Casimir inequalities for a spin-(1, ½, ½) Heisenberg strip with three sites, one triangle and one square per cell

Each cell n ∈ ℤ has spins aₙ, bₙ and cₙ of lengths 1, ½ and ½ (ħ = 1), and

H = Σₙ [aₙ·bₙ + bₙ·aₙ₊₁ + 2 (aₙ·cₙ + cₙ·aₙ₊₂ + bₙ·bₙ₊₁ + cₙ·cₙ₊₁)].

Bound the ground-state energy per cell, e, in exact rationals by adding angular momenta.

Bounds and percentage ranges are rounded outwards (lower ends down, upper ends up), but a fraction's decimal after ≈ is rounded to the nearest. The gap and percentages come from the printed bounds.

Averaged over n, let x = ⟨aₙ·bₙ + bₙ·aₙ₊₁⟩/2, y = ⟨aₙ·cₙ + cₙ·aₙ₊₂⟩/2, z = ⟨bₙ·bₙ₊₁⟩ and u = ⟨cₙ·cₙ₊₁⟩, so that e = 2x + 4y + 2z + 2u. A block here is two groups of spins, with one coupling inside each and one between them. The pairs in a group of total length A add up to [A(A + 1) − Σs(s + 1)]/2, and groups of lengths A ≥ B have a scalar product in [−B(A + 1), AB]. A block's lowest level, averaged over its images under the lattice's symmetries, is a linear inequality on the means, and a linear program combines these.

Single bonds give x ≥ −1, y ≥ −1, z ≥ −3/4 and u ≥ −3/4, so e ≥ −2 − 4 − 3/2 − 3/2 = −9.

Blocks of three spins:
- With b₁ + b₂ of length 0 or 1, a₂·(b₁ + b₂) + 2 b₁·b₂ is at least 0 − 3/2 = −3/2 or −2 + 1/2 = −3/2, so x + z ≥ −3/4 (the last optimum had −7/4).
- c₁·(a₁ + a₃) ≥ −½×(2 + 1), so y ≥ −3/4 (was −1).
- c₂·(c₁ + a₂) ≥ −½×(3/2 + 1), so y + u ≥ −5/4 (was −7/4).
Then e = 2(x + z) + 2y + 2(y + u) ≥ −3/2 − 3/2 − 5/2 = −11/2 = −5.5. An optimal point is x = −3/4, y = −3/4, z = 0, u = −1/2.

Blocks of four spins:
- c₁·(a₁ + c₂ + a₃) ≥ −½×(5/2 + 1), so 2y + u ≥ −7/4 (was −2).
Then e = 2(x + z) + 2(2y + u) ≥ −3/2 − 7/2 = −5. An optimal point is x = −1/4, y = −2/3, z = −1/2, u = −5/12. Such blocks of five or six gain nothing in x, y, z and u alone.

Bring in the uncoupled p = ⟨aₙ·bₙ₊₁ + bₙ·aₙ₊₂⟩/2, q = ⟨aₙ·aₙ₊₂⟩ and r = ⟨bₙ·bₙ₊₂⟩, which must cancel in the end:
- With b₁ + b₂ of length 0 or 1, (a₁ + a₂)·(b₁ + b₂) + 3 b₁·b₂ is at least 0 − 9/4 = −9/4 or −3 + 3/4 = −9/4, so 3x + 3z + p ≥ −9/4.
- With b₁ + a₂ + b₃ of length 0, 1 or 2, 4 b₂·(b₁ + a₂ + b₃) + b₁·a₂ + b₁·b₃ + a₂·b₃ is at least 0 − 7/4 = −7/4, −4 − 3/4 = −19/4 or −6 + 5/4 = −19/4, so 5x + 8z + p + r ≥ −19/4.
- With a₁ + b₁ of length ½ or 3/2, −3 a₃·(a₁ + b₁) + 2 a₁·b₁ is at least −3/2 − 2 = −7/2 or −9/2 + 1 = −7/2, so 2x − 3p − 3q ≥ −7/2.
- c₂·(c₁ + a₂ + c₃ + a₄) ≥ −½×(3 + 1), so y + u ≥ −1 (was −13/12).
- With a₁ + a₃ of length 0, 1 or 2, 4 c₁·(a₁ + a₃) + a₁·a₃ is at least 0 − 2 = −2, −4 − 1 = −5 or −6 + 1 = −5, so 8y + q ≥ −5.
- b₁·b₃ ≤ ½×½, so r ≤ 1/4.
Then e = (35/36)(x + z) + (7/36)(3x + 3z + p) + (1/18)(5x + 8z + p + r) + (1/12)(2x − 3p − 3q) + 2(y + u) + (1/4)(8y + q) − (1/18)r ≥ −35/48 − 7/16 − 19/72 − 7/24 − 2 − 5/4 − 1/72 = −359/72 ≈ −4.9861. An optimal point is x = −1/3, y = −107/144, z = −5/12, u = −37/144, p = 0, q = 17/18, r = 1/4.

All two-group blocks of up to six among nine consecutive spins (ordered a₁, b₁, c₁, a₂, …), with 16 unknowns, give e ≥ −4.7813 from 15 inequalities, a separate certificate that is not printed. The uncoupled p, q and r were picked with hindsight, by trying subsets of the means in this program's certificate.

From above, take products of blocks in which two groups at full length are coupled to their least total spin. The projection theorem gives the moments, and a bond between blocks has their product. Periods of 1, 2 and 3 cells were searched.
- Single spins, repeated every two cells: point a₁, b₂, c₂ up and b₁, c₁, a₂ down. Then x = (−2×1/2 + 2×1/2)/4 = 0, y = −1/2, z = −1/4 and u = −1/4, so e ≤ −3.
- Pairs, repeated every two cells: couple b₁ with b₂ to a singlet, so that ⟨b₁·b₂⟩ = −3/4; point a₁, c₂ up and c₁, a₂ down. Then x = 0, y = −1/2, z = (−3/4 + 0)/2 = −3/8 and u = −1/4, so e ≤ −13/4 = −3.25.
- Up to four spins: nothing lower was found.

Numerically, locally translation-invariant density matrices on 9 spins certify e ≥ −4.454 (0.7 s for the best cluster tried), and a matrix-product state of bond dimension 32 certifies e ≤ −4.220 (2 s). The gap between the rational bounds −4.7813 (from all two-group blocks) and −13/4 is 1.53, about 36% of |e| ≈ 4.220. By the numerical bounds, the rational lower bound's own error is 21 to 37% of that gap.

The matrix-product state has x = −0.089, y = −0.684, z = −0.408, u = −0.245, p = 0.056, q = 0.846 and r = 0.162 (uncertified). Its excess over −359/72, which includes its own error, is the sum of each inequality's slack times its multiplier:

inequality | slack | multiplier | product
x + z ≥ −3/4 | 0.253 | 35/36 | 0.246
3x + 3z + p ≥ −9/4 | 0.815 | 7/36 | 0.158
5x + 8z + p + r ≥ −19/4 | 1.259 | 1/18 | 0.070
2x − 3p − 3q ≥ −7/2 | 0.616 | 1/12 | 0.051
y + u ≥ −1 | 0.071 | 2 | 0.142
8y + q ≥ −5 | 0.374 | 1/4 | 0.094
r ≤ 1/4 | 0.088 | 1/18 | 0.005

These products, from the rounded means, add up to 0.766.

With coupling J on the y, z and u bonds, e = 2x + 2Jy + Jz + Ju. Keep to coupled pairs. Other blocks then matter too:
- b₁·(a₁ + a₂) ≥ −½×(2 + 1), so x ≥ −3/4.
- b₂·(b₁ + b₃) ≥ −½×(1 + 1), so z ≥ −1/2.

J | optimal x, y, z, u | e ≥
0 to 2 | −3/4, −3/4, 0, −1/4 | −3/2 − (7/4)J
2 to 4 | −1/4, −3/4, −1/2, −1/4 | −1/2 − (9/4)J